Grand potential of free fermions on a three-dimensional net with coordination 4, 6 and 8 at T = 1

The infinite net has sites A, B and C in each cell (r₁,r₂,r₃). The bonds are A–A(0,0,1), A–B, A–B(−1,0,0), A–B(−1,−1,0), A–C, A–C(0,−1,0), A–C(−1,−1,0), B–C, C–C(0,0,1) and their translates, where a bare letter means cell 0. Spinless fermions hop with the one-particle matrix h, whose elements are −1 on every bond, with site energies 1 measured from the chemical potential. With Boltzmann's constant 1, bound W = 1/2 − T ln 2 − Ω, where Ω is the grand potential per site.

Bounds are rounded outwards (lower ones down, upper ones up), and the gaps between them come from the printed numbers.

Over h's eigenvalues ε, Ω = ⟨ε⟩/2 − T⟨ln 2cosh(ε/2T)⟩. So W is the mean of g(x) = ln cosh((1/2)√x) over the spectrum of x = h². As a sum of T ln(1 + x/ν²) over Matsubara frequencies ν, g has derivatives of alternating sign. The absolute entries of h map the site weights (5, 3, 4) to (36, 22, 30), at most 15/2 times as much, so x ≤ 225/4.

Summing the squares in a row of hᵏ gives the diagonal of h²ᵏ.
At A, h²: 9×1² = 9; h⁴: 9² + 16×2² + 14×1² = 159; h⁶: 3×21² + 20² + 2×17² + 16² + 2×13² + 2×6² + 12×5² + 14×4² + 10×3² + 16×2² + 16×1² = 3661.
At B, h²: 5×1² = 5; h⁴: 5² + 3×2² + 20×1² = 57; h⁶: 16² + 2×13² + 9² + 6² + 10×4² + 3×3² + 16×2² + 37×1² = 999; h⁸: 57² + 3×44² + 2×36² + 5×28² + 2×25² + 2×21² + 6×19² + 14² + 12² + 4×11² + 8×10² + 4×8² + 8×6² + 18×5² + 10×4² + 14×3² + 22×2² + 26×1² = 22885.
At C, h²: 7×1² = 7; h⁴: 7² + 11×2² + 16×1² = 109; h⁶: 20² + 4×17² + 15² + 3×6² + 12×4² + 21×3² + 16×2² + 17×1² = 2351.

For k = 0, 1, …, the moments mₖ = ⟨xᵏ⟩ begin 1, 7, 325/3, 2337, 181237/3, 1741417, 161845075/3, 5275112185/3. The means of (225/4 − x)xᵏ begin 197/4, 3425/12, 15027/4, 852527/12, 6627107/4, 528076175/12.

A Gauss, Radau or Lobatto rule replaces the spectrum by a few weighted nodes with the same moments up to order K, fixing none, one or both ends of x's range as nodes. The others are the roots of a polynomial that is orthogonal under the weight which vanishes at those ends. The rule integrates a Hermite interpolant of g, whose remainder has one sign, so rules with a node at 0 give lower bounds and the others upper bounds.
K = 1: Lobatto gives (197/225) g(0) + (28/225) g(225/4), so W ≥ 0.380.
   Gauss gives g(7), so W ≤ 0.699.
K = 2: Radau gives (178/325) g(0) + (147/325) g(325/21), so W ≥ 0.584.
   Radau gives 0.9761 g(3425/591) + 0.02388 g(225/4) ≈ 0.5825 + 0.0730, so W ≤ 0.656.
K = 3: Lobatto gives 0.49006 g(0) + 0.50326 g(13.16) + 0.0066828 g(225/4) ≈ 0 + 0.577 + 0.020, so W ≥ 0.597.
   Gauss, from the roots of 267x² − 7104x + 20803, gives 0.81665 g(3.350) + 0.18335 g(23.26) ≈ 0.3028 + 0.3165, so W ≤ 0.620.
K = 4: Radau, from the roots of 20803x² − 763701x + 4873952, gives 0.3656 g(0) + 0.546499 g(8.22464) + 0.0879452 g(28.4865) ≈ 0 + 0.435040 + 0.174157, so W ≥ 0.6091.
   Radau, from the roots of x² − 23.43316x + 59.52211, gives 0.77151 g(2.8986) + 0.226488 g(20.5345) + 0.0020065 g(225/4) ≈ 0.25114 + 0.35860 + 0.00613, so W ≤ 0.6159.
K = 5: Lobatto, from the roots of x² − 33.4165x + 190.926, gives 0.3373 g(0) + 0.54918 g(7.3147) + 0.1129 g(26.10) + 0.0006430 g(225/4) ≈ 0 + 0.3975 + 0.2108 + 0.0020, so W ≥ 0.6103.
   Gauss, from the roots of 2672555x³ − 126608601x² + 1384345312x − 2220246444, gives 0.6368 g(1.931) + 0.315405 g(13.4466) + 0.04779 g(32.00) ≈ 0.14273 + 0.36763 + 0.10221, so W ≤ 0.6126.

Gaps are relative to the last row's midpoint, W ≈ 0.612, and some odd K are skipped.
K | W ≥ | W ≤ | gap/W
6 | 0.61139 | 0.61218 | 0.13%
7 | 0.61150 | 0.61176 | 0.042%
8 | 0.611619 | 0.611713 | 0.015%
10 | 0.611648 | 0.611661 | 0.0021%
12 | 0.6116524 | 0.6116540 | 0.00026%
13 | 0.61165266 | 0.61165323 | 9.3×10⁻⁵%
These rules and 14 exact moments took 0.4 s. The high-temperature series begins 7/8 − 325/576 + 779/960 − 440147/276480 ≈ −0.4697, with growing terms from the second on. Over a range of T, K = 8 gives:
T | W ≥ | W ≤
4 | 0.210641 | 0.210642
2 | 0.384343 | 0.384344
1 | 0.611619 | 0.611713
1/2 | 0.8163 | 0.8202
1/4 | 0.944 | 0.966

Now reverse the hopping's sign on the A–B(−1,−1,0) bonds.
At A, h²: 9×1² = 9; h⁴: 9² + 2×3² + 12×2² + 12×1² = 159; h⁶: 25² + 3×21² + 18² + 15² + 14² + 13² + 11² + 2×8² + 4×6² + 7×5² + 2×4² + 10×3² + 12×2² + 21×1² = 3621.
At B, h²: 5×1² = 5; h⁴: 5² + 3² + 3×2² + 19×1² = 65; h⁶: 15² + 14² + 13² + 12² + 11² + 6² + 5×5² + 4×4² + 11×3² + 13×2² + 24×1² = 1255.
At C, h²: 7×1² = 7; h⁴: 7² + 3² + 11×2² + 15×1² = 117; h⁶: 21² + 19² + 18² + 2×17² + 13² + 12² + 2×8² + 3×6² + 4×4² + 29×3² + 13×2² + 9×1² = 2639.
The moments become 1, 7, 341/3, 2505, 63943, 1770337, …, first differing at m₂. With the same K for both models, it takes K = 4 to prove that this raises Ω, by W ≤ 0.6083 against the old bound, W ≥ 0.6091.